Choosing moments to bound the energy of an acyclic C₁₃H₁₅ non-Kekulé triradical in the Hubbard model

The molecule is C₁₃H₁₅, with the SMILES [CH2]C(=C)C=C(C=C([CH2])[CH2])C(=C)C=C. Its 13 carbons, numbered in that order, have one π orbital each, and the 12 bonds are 1–2–3, 4–5–6–7–8, 10–11, 12–13, 2–4, 5–10, 7–9 and 10–12. The Hamiltonian is H = −t Σ hᵢⱼ + U Σ nᵢ↑nᵢ↓, where hᵢⱼ = Σσ (c†ᵢσ cⱼσ + h.c.) hops along a bond. Here t = 1 and U = 3, so energies are in units of t.

E₀ is the lowest energy of this finite lattice model with 13 π electrons. Which of 12 families of constraints raise a lower bound on it most?

Bounds are rounded outwards (lower ones down, upper ones up). Unless stated otherwise, gaps and percentages come from the printed numbers.

The Hückel levels are ±2.214, ±1.732, ±1.675, ±1, ±0.539 and 0 (three times), so 13 free electrons leave an open shell, with three in the three orbitals at 0, at a total of −14.32. With the interaction, the best determinant found, with Sᶻ = 3/2, gives E₀ ≤ −6.934, and a matrix-product state of bond dimension 200 gives E₀ ≤ −7.917. Their difference, 0.983, serves as the correlation energy.

A ground state chosen with total Sᶻ = ½ makes the matrix ⟨A†B⟩ positive semidefinite for A, B in any list of operators, and has ⟨A†(Σnᵢ − 13)⟩ = ⟨A†(Sᶻ − ½)⟩ = 0, so the least ⟨H⟩ under these conditions is a lower bound. The first list has 1, cᵢσ, nᵢ, nᵢ↑nᵢ↓, cᵢ↑cᵢ↓, the spins Sᵢ and their adjoints. Averaging over particle–hole conjugation and the eight permutations of the atoms that preserve H leaves 292 unknown moments, and the bound is −14.322, which up to rounding is no better than dropping the interaction. No state has the optimal moments found. They make atom 10 empty, single and double with probabilities p₀ = 0.000, p₁ = 1.000 and p₂ = 0.000, for which Cauchy–Schwarz limits √(⟨h₅,₁₀⟩² + ⟨h₁₀,₁₁⟩² + ⟨h₁₀,₁₂⟩²) to √(8p₁)(√p₀ + √p₂) = 0.00, yet they have √(0.743² + 1.658² + 0.827²) = 2.00.

At atom 2 the equations of motion are
  [c₂↑, H] = −c₁↑ − c₃↑ − c₄↑ + 3n₂↓c₂↑,
  [n₂↓c₂↑, H] = 3n₂↓c₂↑ − (n₂↓c₁↑ − S⁻₂c₁↓ + c†₁↓c₂↑c₂↓) − (n₂↓c₃↑ − S⁻₂c₃↓ + c†₃↓c₂↑c₂↓) − (n₂↓c₄↑ − S⁻₂c₄↓ + c†₄↓c₂↑c₂↓).
They suggest some of these 12 candidates, each taken together with adjoints, spin-rotated images and i ↔ j:
- Hubbard operators: nᵢ↓cᵢ↑ on the 13 atoms
- spin-flip hops: c†ᵢ↑cⱼ↓ on the 12 bonds
- singlet pairs: cᵢ↑cⱼ↓ − cᵢ↓cⱼ↑ on the 12 bonds
- spin-dressed electrons: Sᶻᵢcⱼ↑ + S⁻ᵢcⱼ↓ on the 12 bonds
- charge-dressed electrons: nᵢcⱼ↑ on the 12 bonds
- pair-dressed holes: c†ⱼ↓cᵢ↑cᵢ↓ on the 12 bonds
- electron triples: cᵢ↑cᵢ↓cⱼ↑ on the 12 bonds
- assisted hops: Σσ (nᵢ,−σ − ½)c†ᵢσ cⱼσ on the 12 bonds
- distant spin dressings: Sᶻᵢcₖ↑ + S⁻ᵢcₖ↓ on the 15 pairs i, k two bonds apart
- distant hops: c†ᵢσ cₖσ′ on the 15 pairs i, k two bonds apart
- two-site density matrices: ρ ⪰ 0 on the 12 bonds
- three-site density matrices: ρ ⪰ 0 on the 15 connected triples

Each round tries every candidate left. The table gives the share of the remaining gap that it closes, and the best is kept. A row ends when its family is kept. We stop after six rounds. Figures for sets whose bounds aren't printed use unrounded values.

candidate | round 1 | round 2 | round 3 | round 4 | round 5 | round 6
Hubbard operators | 84%
spin-flip hops | 4% | 0% | 10% | 0.2% | 1% | 0.3%
singlet pairs | 51% | 0% | 0% | 0% | 8% | 4%
spin-dressed electrons | 0% | 62%
charge-dressed electrons | 62% | 16% | 7% | 6% | 13% | 14%
pair-dressed holes | 52% | 7% | 4% | 3% | 16%
electron triples | 0% | 0% | 0% | 0% | 1% | 1%
assisted hops | 47% | 0% | <0.1% | 0% | 0% | 0.1%
distant spin dressings | 0% | 40% | 54%
distant hops | 1% | 0% | 26% | <0.1% | 0% | 0%
two-site density matrices | 40% | 0% | 1% | 1% | 0% | 0%
three-site density matrices | 72% | 29% | 45% | 9%

round | added | moments | largest block | seconds for the kept set | E₀ ≥ | gap/correlation energy
1 | Hubbard operators | 393 | 16 | 0.2 | −8.919 | 102%
2 | spin-dressed electrons | 718 | 30 | 0.7 | −8.296 | 39%
3 | distant spin dressings | 1351 | 46 | 2.8 | −8.090 | 18%
4 | three-site density matrices | 1904 | 46 | 8.9 | −8.075 | 16%
5 | pair-dressed holes | 2452 | 60 | 14 | −8.050 | 14%
6 | charge-dressed electrons | 3144 | 74 | 23 | −8.031 | 12%

The spin-dressed electrons work together with the Hubbard operators: they raise the bound by under 0.001 in round 1, but by 0.623 in round 2. Once the Hubbard operators are in, the gain from three-site density matrices falls from 4.608 to 0.295. Leaving one family out of the final set multiplies its gap by 2.4 (Hubbard operators), 2.5 (spin-dressed electrons), 1.32 (distant spin dressings), 1.14 (three-site density matrices), 1.20 (pair-dressed holes) and 1.17 (charge-dressed electrons).

Here are some uncertified moments of the optima found, beside the symmetry-averaged trial state's. Spin correlations are left out where the energy needn't fix them yet.

moment | round 1 | round 2 | round 6 | trial state
⟨n₁↑n₁↓⟩ | 0.055 | 0.066 | 0.072 | 0.073
⟨n₂↑n₂↓⟩ | 0.149 | 0.145 | 0.152 | 0.153
⟨n₄↑n₄↓⟩ | 0.091 | 0.109 | 0.117 | 0.119
⟨n₅↑n₅↓⟩ | 0.134 | 0.142 | 0.150 | 0.154
⟨n₁₀↑n₁₀↓⟩ | 0.134 | 0.144 | 0.146 | 0.147
⟨h₁₂⟩ | 1.098 | 1.041 | 1.038 | 1.054
⟨h₂₄⟩ | 0.915 | 0.906 | 0.895 | 0.849
⟨h₄₅⟩ | 1.050 | 1.052 | 1.065 | 1.066
⟨h₅,₁₀⟩ | 0.795 | 0.758 | 0.734 | 0.685
⟨h₁₀,₁₁⟩ | 1.242 | 1.313 | 1.344 | 1.378
⟨S₁·S₂⟩ | – | −0.307 | −0.279 | −0.286
⟨S₂·S₄⟩ | – | −0.238 | −0.194 | −0.173
⟨S₄·S₅⟩ | – | −0.288 | −0.270 | −0.265
⟨S₅·S₁₀⟩ | – | −0.165 | −0.115 | −0.097

The mean occupations per one-electron orbital, each rounded on its own, are:

level | round 1 | round 2 | round 6 | trial state
−2.214 | 1.950 | 1.913 | 1.909 | 1.908
−1.732 | 1.915 | 1.881 | 1.879 | 1.874
−1.675 | 1.912 | 1.883 | 1.875 | 1.871
−1.000 | 1.796 | 1.808 | 1.807 | 1.796
−0.539 | 1.577 | 1.667 | 1.693 | 1.704
0.000 | 1.000 | 1.000 | 1.000 | 1.000
0.539 | 0.424 | 0.333 | 0.307 | 0.296
1.000 | 0.204 | 0.192 | 0.193 | 0.204
1.675 | 0.088 | 0.117 | 0.125 | 0.129
1.732 | 0.085 | 0.119 | 0.121 | 0.126
2.214 | 0.050 | 0.087 | 0.090 | 0.092

With the multipliers checked in interval arithmetic, the families kept give −8.031 ≤ E₀ ≤ −7.917. For other values of U, here is the bracket with the first list and Hubbard operators, and the share of it that one more family closes.

U | 1 | 2 | 4 | 8 | 16
E₀ ≤ | −11.705 | −9.585 | −6.628 | −3.814 | −1.990
E₀ ≥ | −12.078 | −10.314 | −7.803 | −5.035 | −2.824
spin-flip hops | 0% | 0% | 0% | 0% | 0%
singlet pairs | 0% | 0% | 0% | 0% | 1%
spin-dressed electrons | 68% | 65% | 61% | 62% | 65%
charge-dressed electrons | 12% | 15% | 18% | 19% | 17%
pair-dressed holes | 9% | 8% | 6% | 5% | 3%
electron triples | 0% | 0% | 0% | 0% | 0%
assisted hops | 0% | 0% | 0% | <0.1% | 1%
distant spin dressings | 60% | 48% | 34% | 21% | 10%
distant hops | 0% | 0% | 0% | 0% | 0%
two-site density matrices | 0% | 0% | 0% | 0.2% | 2%
three-site density matrices | 30% | 29% | 31% | 36% | 41%